Delsarte–Yudin and Cohn–Woo three-point bounds for 66 particles on the sphere S¹⁵ with the Yukawa repulsion exp(−2r)/r

N = 66 classical particles lie on the unit sphere in ℝ¹⁶, and r is the chord between two. The energy E sums exp(−2r)/r over all 2145 pairs, and E₀ is its minimum.

Bounds are rounded outwards (lower ones down, upper ones up). The percentages that pairs and triples leave or close come from the printed bounds, and shares of the slack are rounded so that they add up.

Write exp(−2r)/r as f(t), with t = x·y = 1 − r²/2. The zonal polynomials of S¹⁵ are P₁ = t, P₂ = (16t² − 1)/15, P₃ = (6t³ − t)/5, P₄ = (120t⁴ − 36t² + 1)/85, … By the addition theorem, each structure factor S_k = 1 + (1/33) Σ_pairs P_k(t) is a sum of squares. For h = Σ c_k P_k,
E = 2178 c₀ − 33 h(1) + Σ_pairs (f − h) + 33 Σ_(k≥1) c_k S_k,
so E₀ ≥ 2178 c₀ − 33 h(1) if h ≤ f and c₁, c₂, … ≥ 0.

Where should h touch f? The uniform moments are ⟨t^j⟩ = 0, 1/16, 0, 1/96, … If S₁ to S_m vanished, a particle's 65 partners would have Σ t^j = 66⟨t^j⟩ − 1 = −1, 25/8, −1, −5/16, … up to j = m. Rule m, the Gauss or Radau quadrature for these sums, puts w partners at each root t of a polynomial. As f's derivatives are nonnegative, its Hermite interpolant there is an h ≤ f. Each has c_k ≥ 0, and proves E₀ ≥ 33 Σ w f. The last column is the rule's own 1 + Σ w P_(m+1)(t), which no real configuration can make negative. All entries are calculated from the unrounded t and w.
m | polynomial | t (w) | f(t) | lower bound | S_(m+1)
1 | 65t + 1 | −0.015 (65) | 0.04059 | 87.05 | −3.3
2 | (t + 1)(512t − 17) | −1 (3.06), 0.033 (61.94) | 0.009158, 0.04457 | 92.02 | −2.5
3 | 392t² + 120t − 17 | −0.412 (15.19), 0.105 (49.81) | 0.02067, 0.05150 | 95.017 | 1.1
At m = 4 the rule needs w = −4.3 at t = −1. Rule 3 has S₅ = 1.4, S₆ = 0.94, S₇ = 0.87, S₈ = 1.0, S₉ = 1.0, and nothing negative up to k = 16, so by duality those degrees add nothing.

For an explicit h of degree 3, round the nodes to −0.4, −0.4, 0.1, 0.1 (doubled where h is tangent). Calculated unrounded and shown to 6 decimals, f's divided differences are
order 0: 0.021037, 0.021037, 0.050937, 0.050937
order 1: 0.032658, 0.059798, 0.10423
order 2: 0.05428, 0.088863
order 3: 0.069166
h = 0.021037 + 0.032658(t + 0.4) + 0.05428(t + 0.4)² + 0.069166(t + 0.4)²(t − 0.1)
= 0.041679 + 0.081615t + 0.102697t² + 0.069166t³
= 0.048097 + 0.093143 P₁ + 0.096278 P₂ + 0.057638 P₃.
Here f − h = (t + 0.4)²(t − 0.1)² f⁽⁴⁾(ξ)/24 ≥ 0, h(1) = 0.29516 and E₀ ≥ 95.01.

Could real particles follow rule 3? Call its shells A, B. The polynomials ℓ_a = Σ ℓ_ak P_k that are 1 on shell a and 0 on the others are 0.2039 − 1.9346 P₁, 0.7961 + 1.9346 P₁. Sums of their products would be uniform averages, so a pair in shell c, at t, would carry 66 Σ ℓ_ak ℓ_bk P_k(t)/n_k − ℓ_a(1)δ_bc − ℓ_b(1)δ_ac triangles with the other sides a and b, where n_k = 1, 16 counts harmonics. The table uses the unrounded t and ℓ.
ab on c | Gram determinant | count
AA on A | 0.353 | −0.148
AB on A | 0.686 | 14.335
BB on A | 0.799 | 35.478
AA on B | 0.686 | 4.371
AB on B | 0.799 | 10.816
BB on B | 0.969 | 37.996
The count is negative for AA on A. About one particle, each of its B partners would see others at azimuthal cosines −0.427 (×10.816), 0.095 (×37.996), so (from the unrounded values) their structure factors on S¹⁴ would start 0, 0, 0.23, 1.12, 1.35, 0.92.

For three distinct particles x, y, z let u = x·y, v = x·z, p = y·z − uv and q = (1 − u²)(1 − v²). The zonal polynomials of the azimuths about x become Q₀ = 1, Q₁ = p, Q₂ = (15p² − q)/14, Q₃ = (17p³ − 3pq)/14, Q₄ = (323p⁴ − 102p²q + 3q²)/224, Q₅ = (399p⁵ − 190p³q + 15pq²)/224, … Averaged over triples, M_k[i, j] = 64⟨u^i v^j Q_k⟩ + ⟨u^(i+j) (1 − u²)^k⟩ is positive semidefinite, by the same addition theorem, and the Gram determinant requires q ≥ p². A semidefinite program adds this up to total degree D, and interval arithmetic verifies its bound.
D | moments | nearest shells t (w) with w > 0.06, uncertified | lower bound | seconds
6 | 22 | −0.41 (15.2), −0.03 (0.3), 0.11 (49.5) | 95.021 | 0.1
8 | 40 | −0.43 (11.1), −0.36 (4.2), 0.11 (49.7) | 95.040 | 0.7
10 | 66 | −0.65 (0.1), −0.42 (14.5), −0.03 (4), 0.11 (46.4) | 95.053 | 0.7
12 | 101 | −0.42 (14.4), −0.15 (1), 0.07 (18.6), 0.12 (31) | 95.056 | 3.6
14 | 146 | −0.48 (2), −0.4 (12.8), 0.01 (5.8), 0.11 (44.4) | 95.058 | 11
16 | 203 | −0.55 (0.8), −0.41 (14), −0.13 (0.6), 0.07 (14.3), 0.12 (35.3) | 95.060 | 9.0

The best of 1000 numerical descents has, numerically, 12 kinds of site, with t from −0.725 to 0.237. Its verified energy gives 95.060 ≤ E₀ ≤ 95.231. Random positions average 106.79, so the correlation energy (the amount that the upper bound saves) is 11.56. Pairs alone leave 1.9% of the correlation energy. Triples close 1.9% of that at D = 6, 10.7% at D = 8, 16.8% at D = 10, 18.2% at D = 12, 19.2% at D = 14 and 20.1% at D = 16, leaving 1.5%.

At D = 10 the gain over pairs (uncertified) falls to 72% without M₀, 24% without M₁ and 63% without M₂. It stays above 95% without any one of q ≥ p², M₃, M₄ and M₅. At D = 16, S₁ to S₅ are 0, 0.00077, 0.00076, 1.1, 1.4 in the relaxed optimum (where 0 means under 10⁻⁴) and 6.0×10⁻⁸, 0.0054, 0.0075, 1.2, 1.3 in the trial. On the trial, the certificate's slack comes from penalized triangles (62%), M₃ (24%), M₂ (11%) and smaller terms (3%). No pair's slack can exceed the gap, so interval bounds on it show that a ground state has every r ≥ 0.32.